Eight particles with a power-law potential: the lowest level of each permutation symmetry

Eight particles of equal mass move in the three-dimensional continuum at zero total momentum, with H = Σpᵢ²/2m + Σv(rᵢⱼ) over 28 pairs and v(r) = r^(3/2). Units are ħ = m = 1. Functions of their positions are sorted by Young diagrams, from the symmetric [8] to the antisymmetric [1,1,1,1,1,1,1,1]. Bound the bottom E of the spectrum for each diagram with at most four rows. Which orderings follow?

Bounds and ranges are rounded outwards (lower ends down, upper ends up). Gaps come from the printed numbers.

Pairs. At zero total momentum H is the sum over pairs of ap² + v with a = 2/8 (Hall–Post), so an even pair is above that operator's lowest even level, and an odd pair above its lowest odd one. These are at least 1.494 and 2.346. On average, even pairs outnumber odd ones by the diagram's content, Σ(column − row).
Stars. H is also half the sum, over each choice of a central particle, of the others moving independently around it in ap² + v with a = 1/7 (Lévy-Leblond). They must fill its levels as if each column of the diagram were one kind of fermion. Let Fₙ be the sum of the lowest n states; labels such as 1p count the levels within a partial wave. A column of length n then contributes [(8 − n)Fₙ + nFₙ₋₁]/2. The lowest states are at or above 1.176 (1s) and 1.846 (1p ×3).
diagram | content | even, odd pairs | pairs: E ≥
[8] | 28 | 28, 0 | 41.83
[7,1] | 20 | 24, 4 | 45.24
[6,2] | 14 | 21, 7 | 47.79
[6,1,1] | 12 | 20, 8 | 48.64
[5,3] | 10 | 19, 9 | 49.50
[5,2,1] | 7 | 17.5, 10.5 | 50.77
[5,1,1,1] | 4 | 16, 12 | 52.05
[4,4] | 8 | 18, 10 | 50.35
[4,3,1] | 4 | 16, 12 | 52.05
[4,2,2] | 2 | 15, 13 | 52.90
[4,2,1,1] | 0 | 14, 14 | 53.76
[3,3,2] | 0 | 14, 14 | 53.76
[3,3,1,1] | −2 | 13, 15 | 54.61
[3,2,2,1] | −4 | 12, 16 | 55.46
[2,2,2,2] | −8 | 10, 18 | 57.16
Stars beat pairs for none of these; for [2,2,2,2] they give 4 F₄ + 4 F₃ ≥ 46.32.

Upper bounds come from one determinant for each column, a product that has exactly that symmetry because the columns fill nested sets of oscillator orbitals, the lowest being exp(−r²/2s), filled in the order x, y, z, xx, xy, xz, yy, …. With Q quanta, their internal kinetic energy is (Q + 10.5)/2s, and their potential energy is a sum of Talmi integrals Iₖ, the means of v in the densities r²ᵏ exp(−r²/2s). As v is concave in r², any tangent α + λr² lies above it, and that solvable problem bounds E from the same side (envelope theory). The gap to the best lower bound is relative to the trial state's kinetic energy.
diagram | Q | ⟨V⟩ | s | E ≤ | envelope: E ≤ | gap
[8] | 0 | 28I₀ | 0.292 | 41.90 | 43.32 | 0.39%
[7,1] | 1 | 24I₀ + 4I₁ | 0.296 | 45.32 | 46.83 | 0.41%
[6,2] | 2 | (83/4)I₀ + (13/2)I₁ + (3/4)I₂ | 0.3 | 48.70 | 50.30 | 4.4%
[6,1,1] | 2 | 20I₀ + 8I₁ | 0.299 | 48.73 | 50.30 | 0.43%
[5,3] | 3 | (73/4)I₀ + (15/2)I₁ + (9/4)I₂ | 0.303 | 52.04 | 53.73 | 11%
[5,2,1] | 3 | 17I₀ + 10I₁ + I₂ | 0.302 | 52.09 | 53.73 | 5.9%
[5,1,1,1] | 3 | 16I₀ + 12I₁ | 0.302 | 52.14 | 53.73 | 0.40%
[4,4] | 4 | (33/2)I₀ + 7I₁ + (9/2)I₂ | 0.306 | 55.34 | 57.13 | 21%
[4,3,1] | 4 | (59/4)I₀ + (21/2)I₁ + (11/4)I₂ | 0.305 | 55.42 | 57.13 | 14%
[4,2,2] | 4 | 14I₀ + 12I₁ + 2I₂ | 0.305 | 55.45 | 57.13 | 11%
[4,2,1,1] | 4 | (53/4)I₀ + (27/2)I₁ + (5/4)I₂ | 0.305 | 55.49 | 57.13 | 7.3%
[3,3,2] | 5 | 12I₀ + 12I₁ + 4I₂ | 0.308 | 58.77 | 60.49 | 20%
[3,3,1,1] | 5 | (45/4)I₀ + (27/2)I₁ + (13/4)I₂ | 0.308 | 58.80 | 60.49 | 17%
[3,2,2,1] | 5 | (21/2)I₀ + 15I₁ + (5/2)I₂ | 0.307 | 58.84 | 60.49 | 13%
[2,2,2,2] | 6 | (31/4)I₀ + (33/2)I₁ + (15/4)I₂ | 0.31 | 62.18 | 63.82 | 19%

What follows. The bounds order 76 of the 105 pairs of diagrams, through chains of these steps: [8] is below [7,1]; [7,1] is below [6,2] and [6,1,1]; [6,2] and [6,1,1] are below [5,3], [5,2,1] and [4,4]; [5,3] is below [5,1,1,1] and [4,3,1]; [5,2,1] and [5,1,1,1] are below [4,2,2], [4,2,1,1], [3,3,2] and [3,3,1,1]; [4,4], [4,3,1] and [4,2,2] are below [3,2,2,1] and [2,2,2,2]; and more. Among them are [6,1,1] < [5,3], [6,1,1] < [4,4] and [5,1,1,1] < [4,2,2], where neither diagram comes from the other by moving boxes downwards. The step from [8] to [7,1] costs between 3.34 and 3.49.